Bounds along a uniform stretch of He₃H⁵⁺ (centred triangle)

Two electrons move in the continuum around fixed nuclei: He(1), He(2) and He(3) form an equilateral triangle, at a distance R from H at its centre. In atomic units Ĥ = h₁ + h₂ + 1/r₁₂ + 12.9282…/R, with h = −∇²/2 − 1/r_H − 2/r_He(1) − 2/r_He(2) − 2/r_He(3), and the last term of Ĥ is the Coulomb energy among the centres. A third electron is also added, with its own h and repulsions. The point group is D3h, with H at (0, 0, 0)R, He(1) at (1.00, 0, 0)R, He(2) at (−0.50, 0.87, 0)R and He(3) at (−0.50, −0.87, 0)R. Enclose the lowest singlet, triplet, doublet and quartet at R = 0.8, 1.25 and 2.5, and the two-electron levels between those sizes.

Bounds are rounded outwards (lower ones down, upper ones up), with a²L rounded down and the tangents' coefficients up. Gaps come from the printed numbers.

Certified lower bounds on the lowest few levels of h are:

R | 1a₁′ | 1e′ | 2a₁′ | 1a₂″
0.8 | −7.226 | −5.303 | −3.261 | −3.819
1.25 | −5.285 | −4.490 | −3.142 | −3.054
2.5 | −3.378 | −3.336 | −2.704 | −1.995

The electrons' repulsion is positive, so filling those levels gives a lower bound, called bare. Bazley's bound restores part of the repulsion, by the Cauchy–Schwarz inequality 1/r₁₂ ≥ (Q r₁₂ Q)⁻¹ on a set Q of orbital pairs. Correlated Gaussians give the upper bound. If that lies below Bazley's bound ρ on the next level of the same symmetry (or a later one, if several are treated together), their residual, weighted by the inverse kinetic energy, gives a third lower bound (Temple and Lehmann). The lowest singlet has no node and so is totally symmetric, while for other spins the lower bounds are taken over every symmetry and Gaussians are tried in the likeliest. The leading configurations' weights are uncertified. These first tables omit the Coulomb energy among the centres, and give in brackets the gap to the upper bound as a share of the trial function's mean electron repulsion W.

R | lowest singlet found | W | bare | Bazley | ρ | best enclosure
0.8 | ¹A₁′ (1a₁′)² 98% | 1.107 | −14.452 | −13.311 (4.3%) | −9.738 | [−13.2635144, −13.2634949] (0.0018%)
1.25 | ¹A₁′ (1a₁′)² 95% | 0.731 | −10.570 | −9.790 (4.6%) | −8.126 | [−9.7567422, −9.7567023] (0.0055%)
2.5 | ¹A₁′ (1a₁′)² 71%, (1e′)² 28% | 0.249 | −6.756 | −6.481 (2.1%) | −5.835 | [−6.47589386, −6.47588475] (0.0037%)

R | lowest triplet found | W | bare | Bazley | ρ | best enclosure
0.8 | ³E′ 1a₁′ 1e′ over 99% | 0.774 | −12.529 | −11.746 (1.6%) | −9.456 | [−11.733788, −11.733676] (0.014%)
1.25 | ³E′ 1a₁′ 1e′ 99% | 0.545 | −9.775 | −9.226 (2.4%) | −7.391 | [−9.212796, −9.212689] (0.020%)
2.5 | ³E′ 1a₁′ 1e′ over 99% | 0.245 | −6.714 | −6.468 (2.1%) | −5.668 | [−6.4628351, −6.4628185] (0.0068%)

R | lowest doublet found | W | bare | Bazley | ρ | best enclosure
0.8 | ²E′ | 2.735 | −19.755 | −16.909 (3.4%) | −15.256 | [−16.8748, −16.8150] (2.2%)
1.25 | ²E′ | 1.835 | −15.060 | −13.076 (3.6%) | −12.327 | [−13.0393, −13.0107] (1.6%)
2.5 | ²E′ | 0.722 | −10.092 | −9.325 (1.4%) | −8.686 | [−9.31946, −9.31505] (0.61%)

R | lowest quartet found | W | bare | Bazley | ρ | best enclosure
0.8 | ⁴A₂′ | 2.209 | −17.832 | −15.569 (1.4%) | −13.409 | [−15.54237, −15.53764] (0.21%)
1.25 | ⁴A₂′ | 1.546 | −14.265 | −12.690 (1.9%) | −10.8 | [−12.661775, −12.661180] (0.038%)
2.5 | ⁴A₂′ | 0.721 | −10.050 | −9.324 (1.4%) | −8.387 | [−9.314332, −9.314127] (0.028%)

R | triplet − singlet with Bazley's bounds | with the best
0.8 | [1.5174949, 1.577324] | [1.5297069, 1.5298384]
1.25 | [0.5307023, 0.577311] | [0.5439063, 0.5440532]
2.5 | [0.00788475, 0.0181815] | [0.01304965, 0.01307536]

Scaling lengths by R turns R²Ĥ into a kinetic energy plus R times a fixed potential, so for the total energy R²E is concave. At each size a, adding the centres' unrounded energy gives totals L ≤ E ≤ U. Chords of a²L bound R²E from below, and the trial function, of kinetic energy T, gives the tangent a²T + a(U − T)R from above. U is raised by 0.0001, which covers the rounding of T for R ≥ a/2.

a | singlet [L, U] | T | a²L | tangent | halfway to the next size
0.8 | [2.8967, 2.8969] | 4.3064 | 1.8538 | 2.7561 − 1.1276R | E(1.025) ∈ [1.31, 1.53]
1.25 | [0.5858, 0.5860] | 3.0337 | 0.9153 | 4.7402 − 3.0596R | E(1.875) ∈ [−1.03, −0.28]
2.5 | [−1.3047, −1.3045] | 3.7078 | −8.1544 | 23.1738 − 12.5307R | —

a | triplet [L, U] | T | a²L | tangent | halfway to the next size
0.8 | [4.4264, 4.4267] | 5.6581 | 2.8328 | 3.6212 − 0.9851R | E(1.025) ∈ [2.18, 2.48]
1.25 | [1.1297, 1.1300] | 4.0788 | 1.7651 | 6.3732 − 3.6860R | E(1.875) ∈ [−0.90, −0.15]
2.5 | [−1.2916, −1.2914] | 3.8048 | −8.0725 | 23.7800 − 12.7405R | —